A ground-state mean from energy bounds: a multi-spin Ising model in a transverse field on an infinite decorated chain of three sites per cell

Each site has a spin ½ with Pauli matrices X, Y, Z, and a string is a product of these. H is the sum of h over all shifts of the site numbers by multiples of 3. Its ground-state energy is e₀ for each copy of h. Enclose ⟨O⟩ in any ground state that those shifts leave unchanged, for
  (a) h = Z₁Z₂Z₃ + 2Z₁Z₂Z₅Z₆ − 3X₁ − 3X₂ − 3X₃
    O = X₁ + X₂ + X₃
  (b) h = −Z₁Z₂Z₃ − Z₁Z₂Z₅Z₆ − X₁ − 2X₂ − X₃
    O = X₁ + X₂ + X₃
  (c) h = 2Z₁Z₂Z₃ + 2Z₁Z₂Z₅Z₆ − 3X₁ − 5X₂ − 2X₃
    O = −Z₁Z₂Z₅Z₆

Bounds are rounded outwards (lower ones down, upper ones up). Percentages come from the rounded numbers as printed.

(a) For an upper bound, start from the state with X₁ = X₂ = X₃ = 1, repeated every three sites. With c = cos θ and s = sin θ, U = exp(iθG/2) has U†PU = cP + i·sPG if P anticommutes with G. Apply U, with all its repeats, for
  G = Z₁Z₂Z₅Y₆, c₁ = 40/41, s₁ = −9/41
Only products of the fixed strings have nonzero means in the starting state, so ⟨Z₁Z₂Z₃⟩ = 0, ⟨Z₁Z₂Z₅Z₆⟩ = s₁ = −9/41, ⟨X₁⟩ = ⟨X₃⟩ = c₁ = 40/41, ⟨X₂⟩ = c₁² = 1600/1681. This gives ⟨h⟩ = 2·(−9/41) − 3·(40/41) − 3·(1600/1681) − 3·(40/41) ≤ −9.1481.

From here on, consider only states that H's shifts leave unchanged, so that a string and its shifts have the same mean. If K = h + λO has ⟨K⟩ ≥ L in every such state, then in a ground state λ⟨O⟩ is at least L minus the trial energy.

For λ = 3/2, K = Z₁Z₂Z₃ + 2Z₁Z₂Z₅Z₆ − (3/2)X₁ − (3/2)X₂ − (3/2)X₃. On any set of mutually anticommuting strings P, Σ⟨P⟩² ≤ 1, because the operator Σ⟨P⟩P has the mean Σ⟨P⟩² and squares to that same number. These inequalities can be added with weights. The weighted sets
  1 × {Z₁Z₂Z₃, X₁}
  1 × {Z₁Z₂Z₅Z₆, X₂}
  1 × {Z₁Z₂Z₅Z₆, X₆}
add up to ⟨Z₁Z₂Z₃⟩² + 2⟨Z₁Z₂Z₅Z₆⟩² + ⟨X₁⟩² + ⟨X₂⟩² + ⟨X₃⟩² ≤ 3. By Cauchy–Schwarz, with each squared coupling divided by its coefficient in that sum,
  ⟨K⟩² ≤ 3·(1 + 4/2 + (9/4)/1 + (9/4)/1 + (9/4)/1) = 117/4,
so ⟨O⟩ ≥ (−√(117/4) + 9.1481)/(3/2) ≥ 2.493.

From above we keep the trivial ⟨O⟩ ≤ 3.

Hence 2.493 ≤ ⟨O⟩ ≤ 3.000, which is 8.5% of [−3, 3]. Numerically (uncertified, on a ring of 12 sites) ⟨O⟩ ≈ 2.924.

(b) For an upper bound, start from the state with X₁ = X₂ = X₃ = 1, repeated every three sites. Apply U, with all its repeats, in turn for
  G = Z₁Z₂Y₃, c₁ = 40/41, s₁ = 9/41
  G = Z₁Z₂Z₅Y₆, c₂ = 40/41, s₂ = 9/41
Then ⟨Z₁Z₂Z₃⟩ = s₁c₂ = 360/1681, ⟨Z₁Z₂Z₅Z₆⟩ = c₁s₂ = 360/1681, ⟨X₁⟩ = ⟨X₃⟩ = c₁c₂ = 1600/1681, ⟨X₂⟩ = c₁c₂² = 64000/68921. This gives ⟨h⟩ = −360/1681 − 360/1681 − 1600/1681 − 2·(64000/68921) − 1600/1681 ≤ −4.1891.

For λ = 1/2, K = −Z₁Z₂Z₃ − Z₁Z₂Z₅Z₆ − (1/2)X₁ − (3/2)X₂ − (1/2)X₃. The weighted sets
  2 × {Z₁Z₂Z₃, X₁}
  3 × {Z₁Z₂Z₃, X₂}
  3 × {Z₁Z₂Z₅Z₆, X₂}
  2 × {Z₁Z₂Z₅Z₆, X₆}
add up to 5⟨Z₁Z₂Z₃⟩² + 5⟨Z₁Z₂Z₅Z₆⟩² + 2⟨X₁⟩² + 6⟨X₂⟩² + 2⟨X₃⟩² ≤ 10. By Cauchy–Schwarz,
  ⟨K⟩² ≤ 10·(1/5 + 1/5 + (1/4)/2 + (9/4)/6 + (1/4)/2) = 41/4,
so ⟨O⟩ ≥ (−√(41/4) + 4.1891)/(1/2) ≥ 1.975.

For λ = −4, K = −Z₁Z₂Z₃ − Z₁Z₂Z₅Z₆ − 5X₁ − 6X₂ − 5X₃. The weighted sets
  5 × {Z₁Z₂Z₃, X₁}
  3 × {Z₁Z₂Z₃, X₂}
  3 × {Z₁Z₂Z₅Z₆, X₂}
  5 × {Z₁Z₂Z₅Z₆, X₆}
add up to 8⟨Z₁Z₂Z₃⟩² + 8⟨Z₁Z₂Z₅Z₆⟩² + 5⟨X₁⟩² + 6⟨X₂⟩² + 5⟨X₃⟩² ≤ 16. By Cauchy–Schwarz,
  ⟨K⟩² ≤ 16·(1/8 + 1/8 + 25/5 + 36/6 + 25/5) = 260,
so ⟨O⟩ ≤ (√260 − 4.1891)/4 ≤ 2.984.

Hence 1.975 ≤ ⟨O⟩ ≤ 2.984, which is 17% of [−3, 3]. Numerically ⟨O⟩ ≈ 2.837.

(c) For an upper bound, start from the state with X₁ = X₂ = X₃ = 1, repeated every three sites. Apply U, with all its repeats, for
  G = Z₁Z₂Y₃, c₁ = 40/41, s₁ = −9/41
Then ⟨Z₁Z₂Z₃⟩ = s₁ = −9/41, ⟨Z₁Z₂Z₅Z₆⟩ = 0, ⟨X₁⟩ = ⟨X₂⟩ = ⟨X₃⟩ = c₁ = 40/41. This gives ⟨h⟩ = 2·(−9/41) − 3·(40/41) − 5·(40/41) − 2·(40/41) = −418/41 ≤ −10.1951.

For λ = 2, K = 2Z₁Z₂Z₃ − 3X₁ − 5X₂ − 2X₃. The weighted sets
  3 × {Z₁Z₂Z₃, X₁}
  5 × {Z₁Z₂Z₃, X₂}
  2 × {Z₁Z₂Z₃, X₃}
add up to 10⟨Z₁Z₂Z₃⟩² + 3⟨X₁⟩² + 5⟨X₂⟩² + 2⟨X₃⟩² ≤ 10. By Cauchy–Schwarz,
  ⟨K⟩² ≤ 10·(4/10 + 9/3 + 25/5 + 4/2) = 104,
so ⟨O⟩ ≥ (−√104 + 10.1951)/2 ≥ −0.002.

For λ = −4, K = 2Z₁Z₂Z₃ + 6Z₁Z₂Z₅Z₆ − 3X₁ − 5X₂ − 2X₃. The weighted sets
  5 × {Z₁Z₂Z₃, X₁}
  1 × {Z₁Z₂Z₅Z₆, X₁}
  10 × {Z₁Z₂Z₅Z₆, X₂}
  4 × {Z₁Z₂Z₅Z₆, X₆}
add up to 5⟨Z₁Z₂Z₃⟩² + 15⟨Z₁Z₂Z₅Z₆⟩² + 6⟨X₁⟩² + 10⟨X₂⟩² + 4⟨X₃⟩² ≤ 20. By Cauchy–Schwarz,
  ⟨K⟩² ≤ 20·(4/5 + 36/15 + 9/6 + 25/10 + 4/4) = 164,
so ⟨O⟩ ≤ (√164 − 10.1951)/4 ≤ 0.653.

Hence −0.002 ≤ ⟨O⟩ ≤ 0.653, which is 33% of [−1, 1]. Numerically ⟨O⟩ ≈ 0.141.